Ground-state bootstrap of two capacitively coupled Josephson junctions

Superconducting islands 1 and 2 and the ground, 0, are joined by the junctions 1–2 and 2–0. A junction of the default area, 1, has capacitance C and Josephson energy 6, in units of e²/2C. A further capacitance 2C joins each of 1–0 and 2–0. H = 4nᵀc⁻¹n + V, where c is the capacitance matrix in units of C, nⱼ = −i ∂/∂φⱼ counts Cooper pairs, with no cut-off, and
  V = −6 cos φ₂ − 6 cos(φ₁ − φ₂).
Bound the ground energy E₀ on both sides.

Bounds, including derived ones, are rounded outwards (lower ones down, upper ones up). Gaps and growth factors come from the printed numbers.

Here c = [3, −1; −1, 4], so the charging energy is (16n₁² + 8n₁n₂ + 12n₂²)/11. The ground state is invariant under (φ₁, φ₂) → (−φ₁, −φ₂). For an angle θ, write i[H, θ] = 2κm with [θ, m] = i, and V′ = i[m, V]. The stationarity of m sin tθ is the recursion 2κt⟨m cos tθ m⟩ = ⟨V′ sin tθ⟩ − ½κt³⟨cos tθ⟩. For instance, at t = 1:
  θ = φ₁ − φ₂: κ = 20/11, m = 0.6n₁ − 0.4n₂, V′ = −2.4 sin φ₂ + 6 sin(φ₁ − φ₂)
    ⟨m cos θ m⟩ = 0.825 + 0.33⟨cos φ₁⟩ − 0.25⟨cos(φ₁ − φ₂)⟩ − 0.33⟨cos(φ₁ − 2φ₂)⟩ − 0.825⟨cos(2φ₁ − 2φ₂)⟩
  θ = φ₂: κ = 12/11, m = (n₁ + 3n₂)/3, V′ = 6 sin φ₂ − 4 sin(φ₁ − φ₂)
    ⟨m cos θ m⟩ = (33 + 22⟨cos φ₁⟩ − 6⟨cos φ₂⟩ − 33⟨cos 2φ₂⟩ − 22⟨cos(φ₁ − 2φ₂)⟩)/24

For a real periodic F, H is the local energy ε = (H exp F)/exp F plus a positive form in the operators ∂ⱼ − ∂ⱼF. Take
  F = 1.2 cos φ₂ + cos(φ₁ − φ₂)
  ∂₁F = −sin(φ₁ − φ₂)
  ∂₂F = −1.2 sin φ₂ + sin(φ₁ − φ₂)
  ε = (−466 − 240 cos φ₁ − 1290 cos φ₂ − 1150 cos(φ₁ − φ₂) + 216 cos 2φ₂ + 240 cos(φ₁ − 2φ₂) + 250 cos(2φ₁ − 2φ₂))/275
A sum of squares proves ε ≥ −8.99, so E₀ ≥ −8.99. With more harmonics,
  F = 0.37 cos φ₁ + 1.78 cos φ₂ + 1.2 cos(φ₁ − φ₂) − 0.1 cos 2φ₂ − 0.02 cos(φ₁ − 2φ₂) − 0.06 cos(2φ₁ − 2φ₂)
  ε = (−43624 − 14144 cos φ₁ − 56280 cos φ₂ + 1129 cos 2φ₁ + 5693 cos(φ₁ + φ₂) − 51303 cos(φ₁ − φ₂) + 17837 cos 2φ₂ + 8796 cos(2φ₁ − φ₂) − 370 cos(φ₁ + 2φ₂) + 21196 cos(φ₁ − 2φ₂) − 5340 cos 3φ₂ + 11926 cos(2φ₁ − 2φ₂) − 3290 cos(φ₁ − 3φ₂) + 300 cos 4φ₂ − 666 cos(3φ₁ − 2φ₂) − 2976 cos(2φ₁ − 3φ₂) + 100 cos(φ₁ − 4φ₂) − 3600 cos(3φ₁ − 3φ₂) + 252 cos(2φ₁ − 4φ₂) + 84 cos(3φ₁ − 4φ₂) + 180 cos(4φ₁ − 4φ₂))/13750
Now ε ≥ −8.32, so E₀ ≥ −8.32.

At level L, an operator O combines products of up to L of V's exponentials, and of up to L − 1 with one nⱼ. Every state has ⟨O†O⟩ ≥ 0, and the ground state is stationary and has ⟨O†[H, O]⟩ ≥ 0 too. The least and greatest ⟨H⟩ that they allow bound E₀, by exactly checked semidefinite duals. The gap is from the lower bound to the best trial energy, relative to the zero-point energy, E₀ − min V ≈ 3.82.

L | operators | lower, from ⟨O†O⟩ alone | lower | upper | gap | seconds
1 | 7 | −8.50 | −8.45 | none | 0.070 | 0.07
2 | 23 | −8.199 | −8.1869 | −7.32 | 0.0012 | 0.2
3 | 51 | −8.1850 | −8.18271 | −8.144 | 5.7×10⁻⁵ | 1
4 | 91 | −8.18322 | −8.182511 | −8.172 | 5.0×10⁻⁶ | 7

Trial states give E₀ ≤ −7.63 (a product state) and E₀ ≤ −8.182492 (all |nⱼ| ≤ 15). With constraints left out at level 2:

restriction | lower | distance from the best trial energy grows by
only multiples of one term's angle | −8.1876 | ×1.2
⟨O†[H, O]⟩ ≥ 0 only at level 1, stationarity kept | −8.198 | ×3.5
no product of two exponentials | −8.209 | ×6.0
no new operator uses φ₁ − φ₂ | −8.33 | ×33
no new operator uses φ₂ | −8.276 | ×21

The constraints bound other means too. The last two columns are uncertified.

mean of | certified at level 2, with ⟨H⟩ ≤ the trial energy | an optimum of ⟨O†O⟩ ≥ 0 at level 1 | product state
cos(φ₁ − φ₂) | [0.8085, 0.8118] | 0.81 | 0.72
cos φ₂ | [0.8545, 0.8564] | 0.86 | 0.89
n₁² | [0.634, 0.649] | 0.53 | 0.61
n₁n₂ | [−0.4396, −0.4318] | −0.35 | 0 within 10⁻⁴
n₂² | [1.0942, 1.1020] | 0.92 | 1.05

O = −sin φ₂ − 0.6 sin(φ₁ − φ₂) has zero mean, ⟨O[H, O]⟩ ≤ 0.702 and ⟨O²⟩ ≥ 0.248, so E₁ − E₀ ≤ 2.831 (diagonalization gives 2.538). The harmonic approximation min V + ½Σω, with min V ≈ −12 and ω ≈ 2.77, 5.22, gives −8.005, which is provably too high.